Rydberg blockade on a 27-site patch of the honeycomb lattice, at detuning Δ = 0

27 atoms sit on a triangular grid of spacing 1 (dots are empty):
   1   2   .   .   .
 3   .   4   5   .
   6   7   .   8   9
10   .  11  12   .
  13  14   .  15   .
16   .  17  18   .
  19  20   .  21  22
23   .  24  25   .
  26  27   .   .   .
A radius of 2.3 blockades 109 pairs. No such pair may be doubly excited. In units of half the Rabi frequency, H = −Σ σˣᵢ − Δk on the allowed configurations, where k counts excited atoms and Δ = 0. Bound the lowest energy E₀.

Bounds, including those on Hψ/ψ, ⟨k⟩ and the cliques' levels, are rounded outwards (lower ones down, upper ones up). Widths come from the printed bounds.

Keeping the blockade only inside the cliques {1,2,3,4,6,7}, {5,8,9}, {10,13,16}, {11,12,14,15,17,18}, {19,20,23,24,26,27}, {21,22,25} enlarges the space, which can only lower the energy. Each clique is then a superatom whose drive grows as √size, with lowest level −√6 > −2.45 and −√3 > −1.733, so E₀ ≥ −3×2.45 − 3×1.733 = −12.549.

Off-diagonal elements are ≤ 0, so E₀ ≥ min Hψ/ψ for any ψ > 0 (Barta). The N(k) configurations with k excitations leave at most F(k) atoms free to be excited. Take ψ = 0.47ᵏ. Then Hψ/ψ (last column) is lowest for an excited set that leaves the most free:
k | N | such a set | its free atoms | F | −k/0.47 − 0.47F ≥
0 | 1 | {} | {1…27} | 27 | −12.69
1 | 27 | {9} | {1,2,3,4,6,7,10,11,13,14,16…27} | 22 | −12.47
2 | 242 | {9,22} | {1,2,3,4,6,7,10,11,13,14,16,17,19,20,23,24,26,27} | 18 | −12.72
3 | 885 | {1,5,10} | {15,17…27} | 12 | −12.03
4 | 1330 | {1,5,10,15} | {19,20,23…27} | 7 | −11.81
5 | 701 | {1,5,10,15,25} | {19,23,26} | 3 | −12.05
6 | 46 | {1,5,10,15,19,25} | {} | 0 | −12.77
So this ψ gives E₀ ≥ −12.77. From above, ψ = 0.4ᵏ weights the rows by N×0.16ᵏ ≈ 1, 4.32, 6.20, 3.62, 0.872, 0.0735, 0.000772. The unrounded weights give ⟨k⟩ ≥ 1.954, so E₀ ≤ −(2/0.4)⟨k⟩ ≤ −9.77.

Now let ψ be any function of k. Barta gives E₀ ≥ −12.24 if every ratio r(k) = ψ(k+1)/ψ(k) has F(k)r(k) ≤ 12.24 − k/r(k−1). Rounding each down:
  r(0) = 12.24/27 → 0.453
  r(1) = (12.24 − 1/0.453)/22 → 0.456
  r(2) = (12.24 − 2/0.456)/18 → 0.436
  r(3) = (12.24 − 3/0.436)/12 → 0.446
  r(4) = (12.24 − 4/0.446)/7 → 0.467
  r(5) = (12.24 − 5/0.467)/3 → 0.511
and finally 12.24 − 6/0.511 ≈ 0.50 ≥ 0. This is a tridiagonal eigenproblem with squared off-diagonals (k+1)F(k) = 27, 44, 54, 48, 35, 18. Rayleigh's upper bound replaces F(k) by its mean (k+1)N(k+1)/N(k), giving 27, 2²×242/27 ≈ 35.9, 3²×885/242 ≈ 32.9, 4²×1330/885 ≈ 24.0, 5²×701/1330 ≈ 13.2, 6²×46/701 ≈ 2.36.

Or each excited atom brings its own factor:
atoms | neighbours | factor | true occupation ≈
9, 22 | 9: {5,8,12,15} | 0.62 | 0.19
1, 26 | 1: {2,3,4,6,7} | 0.48 | 0.15
2, 27 | 2: {1,3…7} | 0.48 | 0.10
3, 23 | 3: {1,2,4,6,7,10} | 0.48 | 0.09
5, 25 | 5: {2,4,7,8,9,11,12} | 0.56 | 0.08
8, 21 | 8: {4,5,7,9,11,12,15} | 0.43 | 0.09
10, 16 | 10: {3,6,7,11,13,14,16} | 0.61 | 0.11
4, 24 | 4: {1,2,3,5,6,7,8,11,12} | 0.36 | 0.04
6, 19 | 6: {1,2,3,4,7,10,11,13,14} | 0.34 | 0.04
13 | 13: {6,7,10,11,14,16,17,19,20} | 0.4 | 0.08
15 | 15: {8,9,11,12,14,17,18,21,22} | 0.56 | 0.04
12, 18 | 12: {4,5,7,8,9,11,14,15,17,18} | 0.33 | 0.05
7, 20 | 7: {1…6,8,10…14} | 0.27 | 0.02
11, 17 | 11: {4…8,10,12,13,14,15,17,18} | 0.43 | 0.05
14 | 14: {6,7,10,11,12,13,15…20} | 0.31 | 0.04
Of the 3232 configurations, none is worse than the first of these three:
  {2,8,10,17,22,23} excited, none free: −2/0.48 − 2/0.43 − 1/0.61 − 1/0.62 ≥ −12.071
  {2,9,11,16,21,27} excited, none free: −2/0.48 − 1/0.62 − 2/0.43 − 1/0.61 ≥ −12.071
  {1,8,10,17,22,23} excited, none free: −2/0.48 − 2/0.43 − 1/0.61 − 1/0.62 ≥ −12.071
So E₀ ≥ −12.071, against −12.77 with one factor.

Barta's and Rayleigh's bounds, each optimized separately, with parameters counted after symmetry and widths relative to the 10.0821 that driving provably gains:
  ψ(k), from the two tridiagonal eigenvalues (6 parameters): [−12.2317, −9.8098], 24%
  a factor per excited atom (15 parameters): [−12.0470, −10.0391], 20%
  × a function of k (20 parameters, 0.3 s): [−11.0472, −10.0494], 9.9%
  × a factor per free atom (34 parameters, 0.6 s): [−10.2627, −10.0803], 1.8%
  × pair factors at distance 2 in the blockade graph (94 parameters, 3 s): [−10.1787, −10.0810], 0.97%
  eigenvector (all 3232 configurations): [−10.0822, −10.0821]

Eigenvectors also give E₀ ≥ −9.5487 at Δ = −0.25 and −10.659 at 0.25. By concavity in Δ, the ground state's ⟨k⟩ lies between 4(10.0821 − 9.5487) = 2.1336 and 4(10.659 − 10.0821) = 2.3076.